Pairing of 18 active neutrons in the orbits above ⁴⁰Ca: quasi-spin bounds

Above a frozen core, the model keeps five levels (f7/2, p3/2, p1/2, f5/2, g9/2) at ε = 0, 2.1, 4, 6.5, 8.5 MeV, with room for Ω = 4, 2, 1, 3, 5 time-reversed pairs. All 18 neutrons are paired (seniority 0). With p_j pairs in level j, and S₊ = Σ S_j₊ creating a pair in any state,
H = 4.2 p₂ + 8 p₃ + 13 p₄ + 17 p₅ − G S₊S₋, G = 1 MeV.
Bound the lowest energy E in this sector.

Bounds are rounded outwards (lower ones down, upper ones up), and the terms that go into them to the safe side. Gaps come from the printed numbers, unless stated otherwise.

The levels are quasi-spins 2, 1, 1/2, 3/2, 5/2, with S_j₊S_j₋ = p_j(Ω_j − p_j + 1). The Fermi sea p = (4, 2, 1, 2, 0) gives E ≤ 42.4 − 1·(4·1 + 2·1 + 1·1 + 2·2) = 31.4. The total quasi-spin is ≤ 15/2, so its Casimir gives S₊S₋ ≤ 9·7 = 63 and E ≥ 42.4 − 1·63 = −20.6. The state φ that attains 63 fills each level to 3/5, and has energy (3/5)·140.4 − 63 ≤ 21.24.

Schur complement. The state φ draws 9 of 15 places without replacement, so its energy variance is (9·6/14)·[2051.28/15 − (140.4/15)²] ≤ 189.55. Orthogonal to φ the quasi-spin is ≤ 13/2, so S₊S₋ ≤ 8·6 and H ≥ 42.4 − 1·48 = −5.6. The lower root of (21.24 − E)(−5.6 − E) = 189.55 gives E ≥ −11.41.

Cauchy–Schwarz. Here the hole ordering S₊S₋ = S₋S₊ + 3 does better. With weights w = 0.21, 0.13, 0.09, 0.21, 0.36 of sum 1, S₋S₊ ≤ Σ S_j₋S_j₊/w_j, so H ≥ Σ f_j(p_j) − 3 with convex f_j:
f₁ = −(1/0.21)(p + 1)(4 − p), increments −9.52, 0, 9.52, 19.05
f₂ = 4.2 p − (1/0.13)(p + 1)(2 − p), increments 4.20, 19.58
f₃ = 8 p − (1/0.09)(p + 1)(1 − p), increments 19.11
f₄ = 13 p − (1/0.21)(p + 1)(3 − p), increments 8.24, 17.76, 27.29
f₅ = 17 p − (1/0.36)(p + 1)(5 − p), increments 8.67, 14.22, 19.78, 25.33, 30.89
The 9 smallest increments end at 19.05 (next: 19.11) and give p = (4, 1, 0, 2, 2), so E ≥ 0 − 11.185 − 11.112 + 11.714 + 9 − 3 ≥ −4.59.

Two-level pieces. Write H as a sum of four pieces, each with one step of the spectrum and a share of G, so that E is at least the sum of their minima. With q pairs above level k, a piece is tridiagonal in q, for two quasi-spins that Perron–Frobenius makes maximal.
k | piece | quasi-spins | q | lowest ≥
1 | 4.2 q − 0.16 S₊S₋ | 2, 11/2 | 5 to 9 | 13.842
2 | 3.8 q − 0.23 S₊S₋ | 3, 9/2 | 3 to 9 | 2.522
3 | 5 q − 0.33 S₊S₋ | 7/2, 4 | 2 to 8 | −1.462
4 | 4 q − 0.28 S₊S₋ | 5, 5/2 | 0 to 5 | −9.060
Piece 1 has diagonal (14.76, 18.48, 22.84, 27.84, 33.48) and off-diagonal −0.16·(12, √210, √192, √108). Shifted by −13.842, its pivots are 0.918, 0.622, 0.359, 0.317, 11 > 0.
Piece 2 has diagonal (5.19, 7.38, 10.49, 14.52, 19.47, 25.34, 32.13) and off-diagonal −0.23·(12, √250, √288, √252, √160, √54). Shifted by −2.522, its pivots are 2.67, 2.00, 1.36, 0.835, 0.989, 14.3, 29 > 0.
Piece 4 has diagonal (−5.04, −4.12, −2.08, 1.08, 5.36, 10.76) and off-diagonal −0.28·(√90, √192, √252, √240, √150). Shifted by 9.060, its pivots are 4.02, 3.18, 2.25, 1.37, 0.715, 3.4 > 0.
Summing all four, E ≥ 5.84.

Barta. No off-diagonal element of H is positive, so E is at least the least local energy Hψ/ψ of any ψ > 0. With the amplitude Π x_j^p_j on each placement of the 9 pairs, Hψ/ψ = Σ 2ε_j p_j − G[9 + (Σ p_j/x_j)(Σ (Ω_j − p_j) x_j)]. For x = 1, 0.843, 0.739, 0.53, 0.372, the five lowest of the 90 fillings p and the highest are
(4, 2, 1, 2, 0): 42.4 − 1·(9 + 11.5·2.39) ≥ 5.91
(4, 2, 1, 0, 2): 50.4 − 1·(9 + 13.103·2.706) ≥ 5.94
(1, 0, 0, 3, 5): 124 − 1·(9 + 20.1013·5.425) ≥ 5.95
(0, 1, 0, 3, 5): 128.2 − 1·(9 + 20.288·5.582) ≥ 5.95
(4, 0, 0, 0, 5): 85 − 1·(9 + 17.441·4.015) ≥ 5.97
(1, 2, 1, 3, 2): 89.4 − 1·(9 + 15.7624·4.116) ≥ 15.52
So E ≥ 5.91.

The projected BCS state (S₁₊ + 0.8 S₂₊ + 0.62 S₃₊ + 0.43 S₄₊ + 0.32 S₅₊)⁹|0⟩/9! has a squared norm of about 0.431, the t⁹ coefficient of (1 + t)⁴ (1 + 0.64 t)² (1 + 0.3844 t) (1 + 0.1849 t)³ (1 + 0.1024 t)⁵. It has ⟨p⟩ ≈ 3.45, 1.59, 0.694, 1.52, 1.75 and, from unrounded values, Σ 2ε_j⟨p_j⟩ ≤ 61.6778 and ⟨S₊S₋⟩ ≥ 52.3379, so E ≤ 61.6778 − 1·52.3379 ≤ 9.340. Barta's least and greatest local energies Hψ/ψ for a converged ψ > 0 (90 components, 20 ms) give 9.313 ≤ E ≤ 9.314, with ⟨p⟩ ≈ 3.45, 1.59, 0.699, 1.52, 1.73. That upper bound is a gain of 22.086 MeV on the sea, of which this projected state misses 0.12%.

The column G = 1 gives the gap from each lower bound above to 9.314, as a share of that gain. The other two use their own gains, and retuned, unrounded bounds.
method | G = 0.25 | G = 1 | G = 4 | time
Casimir | 1316% | 135% | 23% | <1 ms
Schur | 1393% | 94% | 2.5% | <1 ms
Cauchy–Schwarz | 185% | 63% | 48% | 30 ms
two-level pieces | 241% | 16% | 0.62% | 40 ms
Barta | 151% | 15% | 0.83% | 30 ms